A sum of squares for a p-wave superconductor on an open chain of five sites

The c are fermion operators, and n = c†c. The number of particles is free. Enclose the lowest eigenvalue E₀ of
  (a) H = n₃ + (c₂c₁ + c₃c₂ + c₄c₃ + c₅c₄ − c†₁c₂ − c†₂c₃ − c†₃c₄ − c†₄c₅ + h.c.)
  (b) H = (c₂c₁ + c₃c₂ + 2c₄c₃ + c₅c₄ − c†₁c₂ − c†₂c₃ − 3c†₃c₄ − c†₄c₅ + h.c.)

Bounds are rounded outwards (lower ones down, upper ones up). Unless stated otherwise, percentages come from the rounded numbers as printed.

(a) The aim is to write the energy as a constant plus squares A†A, whose means cannot be negative. H is unchanged by complex conjugation. Average the ground state over the group that this generates, and write ≃ between operators that then have equal means. Then H ≃ n₃ + 2c₂c₁ + 2c₃c₂ + 2c₄c₃ + 2c₅c₄ − 2c†₁c₂ − 2c†₂c₃ − 2c†₃c₄ − 2c†₄c₅. Take
  A₁ = c₄ − c₅ + c†₄ + c†₅
    A₁†A₁ = 2 + (2c₅c₄ − 2c†₄c₅ + h.c.) ≃ 2 + 4c₅c₄ − 4c†₄c₅
  A₂ = c₁ − c₂ + c†₁ + c†₂
    A₂†A₂ = 2 + (2c₂c₁ − 2c†₁c₂ + h.c.) ≃ 2 + 4c₂c₁ − 4c†₁c₂
  A₃ = 6c₂ − 7c₃ + 6c†₂ + 5c†₃
    A₃†A₃ = 61 + 24n₃ + (72c₃c₂ − 72c†₂c₃ + h.c.) ≃ 61 + 24n₃ + 144c₃c₂ − 144c†₂c₃
  A₄ = 4c₃ − 3c₄ + 2c†₃ + 3c†₄
    A₄†A₄ = 13 + 12n₃ + (18c₄c₃ − 18c†₃c₄ + h.c.) ≃ 13 + 12n₃ + 36c₄c₃ − 36c†₃c₄
Let W = 36A₁†A₁ + 36A₂†A₂ + A₃†A₃ + 4A₄†A₄, and compare it with the energy term by term:
operator | coefficient in W | in 72H
c†₁c₂ | 36·(−4) = −144 | −144
c†₂c₃ | −144 | −144
c†₃c₄ | 4·(−36) = −144 | −144
c†₄c₅ | 36·(−4) = −144 | −144
c₂c₁ | 36·4 = 144 | 144
c₃c₂ | 144 | 144
c₄c₃ | 4·36 = 144 | 144
c₅c₄ | 36·4 = 144 | 144
n₃ | 24 + 4·12 = 72 | 72
1 | 36·2 + 36·2 + 61 + 4·13 = 257 | 0
So 72H ≃ W − 257. As ⟨W⟩ ≥ 0, E₀ ≥ −257/72 ≥ −3.5695.

For an upper bound, take the product (unnormalized; a ket lists its sites' occupations, and its own creation operators stand in the order of those sites):
  3|100⟩ + 3|010⟩ + 2|001⟩ − 2|111⟩ on sites 1, 2 and 3, with ⟨c†₁c₂⟩ = 9/26, ⟨c†₂c₃⟩ = 3/13, ⟨c₂c₁⟩ = −2/13, ⟨c₃c₂⟩ = −3/13, ⟨n₃⟩ = 4/13
  |00⟩ − |11⟩ on sites 4 and 5, with ⟨c†₄c₅⟩ = 0, ⟨c₅c₄⟩ = −1/2
The blocks are created one after another. Between two of them, hopping and pairing have mean 0, and densities are independent. This gives −2·(9/26) − 2·(3/13) = −15/13 from the hopping, 2·(−2/13) + 2·(−3/13) + 2·(−1/2) = −23/13 from the pairing and 4/13 from the site terms. So ⟨H⟩ = −34/13 ≤ −2.6153.

Hence −3.5695 ≤ E₀ ≤ −2.6153, a gap of 33% of the energy that the trial state gains by hopping and pairing (2.923). Numerically (uncertified) E₀ ≈ −3.5616, so the upper bound has over 99% of the slack. Of the unrounded lower bound's slack in the ground state, in shares rounded to add up, the squares in turn hold 0%, 0%, 42%, 58%.

(b) Average as before. Then H ≃ 2c₂c₁ + 2c₃c₂ + 4c₄c₃ + 2c₅c₄ − 2c†₁c₂ − 2c†₂c₃ − 6c†₃c₄ − 2c†₄c₅. Take
  A₁ = 3c₂ − 3c₃ + c₄ + 3c†₂ + 3c†₃ + c†₄
    A₁†A₁ = 19 + (18c₃c₂ − 6c₄c₃ − 18c†₂c₃ − 6c†₃c₄ + h.c.) ≃ 19 + 36c₃c₂ − 12c₄c₃ − 36c†₂c₃ − 12c†₃c₄
  A₂ = c₁ − c₂ + c†₁ + c†₂
    A₂†A₂ = 2 + (2c₂c₁ − 2c†₁c₂ + h.c.) ≃ 2 + 4c₂c₁ − 4c†₁c₂
  A₃ = c₃ − 6c₄ + 6c₅ − c†₃ − 6c†₄ − 6c†₅
    A₃†A₃ = 73 − (12c₄c₃ − 72c₅c₄ + 12c†₃c₄ + 72c†₄c₅ + h.c.) ≃ 73 − 24c₄c₃ + 144c₅c₄ − 24c†₃c₄ − 144c†₄c₅
  A₄ = c₃ − c₄ + c†₃ + c†₄
    A₄†A₄ = 2 + (2c₄c₃ − 2c†₃c₄ + h.c.) ≃ 2 + 4c₄c₃ − 4c†₃c₄
Let W = 4A₁†A₁ + 36A₂†A₂ + A₃†A₃ + 90A₄†A₄:
operator | in W | in 72H
c†₁c₂ | 36·(−4) = −144 | −144
c†₂c₃ | 4·(−36) = −144 | −144
c†₃c₄ | 4·(−12) − 24 + 90·(−4) = −432 | −432
c†₄c₅ | −144 | −144
c₂c₁ | 36·4 = 144 | 144
c₃c₂ | 4·36 = 144 | 144
c₄c₃ | 4·(−12) − 24 + 90·4 = 288 | 288
c₅c₄ | 144 | 144
1 | 4·19 + 36·2 + 73 + 90·2 = 401 | 0
So 72H ≃ W − 401. Thus E₀ ≥ −401/72 ≥ −5.5695.

For an upper bound, take the product:
  |00⟩ − |11⟩ on sites 1 and 2, with ⟨c†₁c₂⟩ = 0, ⟨c₂c₁⟩ = −1/2
  2|000⟩ − 2|110⟩ − 3|101⟩ − 3|011⟩ on sites 3, 4 and 5, with ⟨c†₃c₄⟩ = 9/26, ⟨c†₄c₅⟩ = 3/13, ⟨c₄c₃⟩ = −2/13, ⟨c₅c₄⟩ = −3/13
This gives −6·(9/26) − 2·(3/13) = −33/13 from the hopping and 2·(−1/2) + 4·(−2/13) + 2·(−3/13) = −27/13 from the pairing. So ⟨H⟩ = −60/13 ≤ −4.6153.

Hence −5.5695 ≤ E₀ ≤ −4.6153, a gap of 21% of the energy that the trial state gains by hopping and pairing (4.615). Numerically E₀ ≈ −5.5616, so the upper bound has over 99% of the slack. The squares hold 58%, 0%, 42%, 0%.